Power iteration with two-sided bounds for the spin-1/2 XXZ model on a graph of six sites and eight bonds

The bonds ⟨ij⟩ are 1–2, 2–3, 2–4, 3–5, 3–6, 4–5, 4–6, 5–6. H = Σ J [Δ SᵢᶻSⱼᶻ − SᵢˣSⱼˣ − SᵢʸSⱼʸ], in the sector whose total Sᶻ is N below its maximum. Enclose the lowest eigenvalue E₀ for
  (a) N = 2; J = 4; Δ = 1
  (b) N = 2; J = 4; Δ = 0
  (c) N = 2; J = 8 on 5–6 and 4 elsewhere; Δ = 1

Bounds are rounded outwards (lower ones down, upper ones up). Percentages come from the rounded numbers as printed.

(a) No off-diagonal element is positive, so by Perron–Frobenius some ground state is nonnegative and has every symmetry. Up to the site permutations (3 4) and (5 6), the amplitudes (with their weights) are ψ₁ on ↓↓↑↑↑↑ (1), ψ₂ on ↓↑↓↑↑↑ (2), ψ₃ on ↓↑↑↑↓↑ (2), ψ₄ on ↑↓↓↑↑↑ (2), ψ₅ on ↑↓↑↑↓↑ (2), ψ₆ on ↑↑↓↓↑↑ (1), ψ₇ on ↑↑↓↑↓↑ (4), ψ₈ on ↑↑↑↑↓↓ (1). The weight w counts the configurations that share an amplitude. H is symmetric for the squared norm Σ wψ², and ⟨H⟩ = Σ wψ(Hψ)/Σ wψ². On the amplitudes, H acts as
  (Hψ)₁ = 4ψ₁ − 4ψ₂
  (Hψ)₂ = −2ψ₁ − 4ψ₃ − 2ψ₄
  (Hψ)₃ = −4ψ₂ − 2ψ₃ − 2ψ₅
  (Hψ)₄ = −2ψ₂ − 4ψ₅ − 2ψ₆
  (Hψ)₅ = −2ψ₃ − 4ψ₄ − 6ψ₅ − 4ψ₇
  (Hψ)₆ = −4ψ₄ − 4ψ₆ − 8ψ₇
  (Hψ)₇ = −2ψ₅ − 2ψ₆ − 2ψ₇ − 2ψ₈
  (Hψ)₈ = −8ψ₇

For any positive ψ, E₀ lies between the least and the greatest ratio Hψ/ψ (Collatz–Wielandt), taken entry by entry. A well-chosen constant minus H amplifies the ground state. Apply 3 − H repeatedly, removing common factors. Each row gives valid bounds, rounded outwards, with the first entry that sets each, and the best are kept:
ψ | Hψ | least ratio | greatest ratio
(1, 1, 1, 1, 1, 1, 1, 1) | (0, −8, −8, −8, −16, −16, −8, −8) | −16.0000 (ψ₅) | 0.0000 (ψ₁)
(3, 11, 11, 11, 19, 19, 11, 11) | (−32, −72, −104, −136, −224, −208, −120, −88) | −12.3637 (ψ₄) | −6.5454 (ψ₂)
(41, 105, 137, 169, 281, 265, 153, 121) | (−256, −968, −1256, −1864, −3248, −2960, −1640, −1224) | −11.5588 (ψ₅) | −6.2439 (ψ₁)
The last ψ has ⟨H⟩ = −4949512/454815 ≤ −10.8824.

Hence −11.5588 ≤ E₀ ≤ −10.8824, a gap of 9.8% of the trial energy's depth below the best unsymmetrized configuration (at −4). Numerically (uncertified) E₀ ≈ −10.9794, so the lower bound has 86% of the slack.

(b) Now
  (Hψ)₁ = −4ψ₂
  (Hψ)₂ = −2ψ₁ − 4ψ₃ − 2ψ₄
  (Hψ)₃ = −4ψ₂ − 2ψ₃ − 2ψ₅
  (Hψ)₄ = −2ψ₂ − 4ψ₅ − 2ψ₆
  (Hψ)₅ = −2ψ₃ − 4ψ₄ − 2ψ₅ − 4ψ₇
  (Hψ)₆ = −4ψ₄ − 8ψ₇
  (Hψ)₇ = −2ψ₅ − 2ψ₆ − 2ψ₇ − 2ψ₈
  (Hψ)₈ = −8ψ₇

Apply 4 − H repeatedly:
ψ | Hψ | least ratio | greatest ratio
(1, 1, 1, 1, 1, 1, 1, 1) | (−4, −8, −8, −8, −12, −12, −8, −8) | −12.0000 (ψ₅) | −4.0000 (ψ₁)
(2, 3, 3, 3, 4, 4, 3, 3) | (−12, −22, −26, −30, −38, −36, −28, −24) | −10.0000 (ψ₄) | −6.0000 (ψ₁)
(10, 17, 19, 21, 27, 26, 20, 18) | (−68, −138, −160, −194, −256, −244, −182, −160) | −9.4815 (ψ₅) | −6.8000 (ψ₁)
(54, 103, 118, 139, 182, 174, 131, 116) | (−412, −858, −1012, −1282, −1680, −1604, −1206, −1048) | −9.2308 (ψ₅) | −7.6296 (ψ₁)
The last ψ has ⟨H⟩ = (−22248 − 176748 − 238832 − 356396 − 611520 − 279096 − 631944 − 121568)/(2916 + 21218 + 27848 + 38642 + 66248 + 30276 + 68644 + 13456) ≤ −9.0561.

Hence −9.2308 ≤ E₀ ≤ −9.0561, a gap of 1.9% of the trial energy's depth below the best unsymmetrized configuration (at 0). Numerically E₀ ≈ −9.0852, so the lower bound has 83% of the slack.

(c) Now
  (Hψ)₁ = 5ψ₁ − 4ψ₂
  (Hψ)₂ = −2ψ₁ + ψ₂ − 4ψ₃ − 2ψ₄
  (Hψ)₃ = −4ψ₂ − 5ψ₃ − 2ψ₅
  (Hψ)₄ = −2ψ₂ + ψ₄ − 4ψ₅ − 2ψ₆
  (Hψ)₅ = −2ψ₃ − 4ψ₄ − 9ψ₅ − 4ψ₇
  (Hψ)₆ = −4ψ₄ − 3ψ₆ − 8ψ₇
  (Hψ)₇ = −2ψ₅ − 2ψ₆ − 5ψ₇ − 2ψ₈
  (Hψ)₈ = −8ψ₇ + ψ₈

Apply 3 − H repeatedly:
ψ | Hψ | least ratio | greatest ratio
(1, 1, 1, 1, 1, 1, 1, 1) | (1, −7, −11, −7, −19, −15, −11, −7) | −19.0000 (ψ₅) | 1.0000 (ψ₁)
(1, 5, 7, 5, 11, 9, 7, 5) | (−15, −35, −77, −67, −161, −103, −85, −51) | −15.0000 (ψ₁) | −7.0000 (ψ₂)
(9, 25, 49, 41, 97, 65, 53, 33) | (−55, −271, −539, −527, −1347, −783, −655, −391) | −13.8866 (ψ₅) | −6.1111 (ψ₁)
(41, 173, 343, 325, 819, 489, 407, 245) | (−487, −1931, −4045, −4275, −10985, −6023, −5141, −3011) | −13.4127 (ψ₅) | −11.1618 (ψ₂)
The last ψ has ⟨H⟩ = −36287633/2811351 ≤ −12.9075.

Hence −13.4127 ≤ E₀ ≤ −12.9075, a gap of 6.4% of the trial energy's depth below the best unsymmetrized configuration (at −5). Numerically E₀ ≈ −12.9570, so the lower bound has 90% of the slack.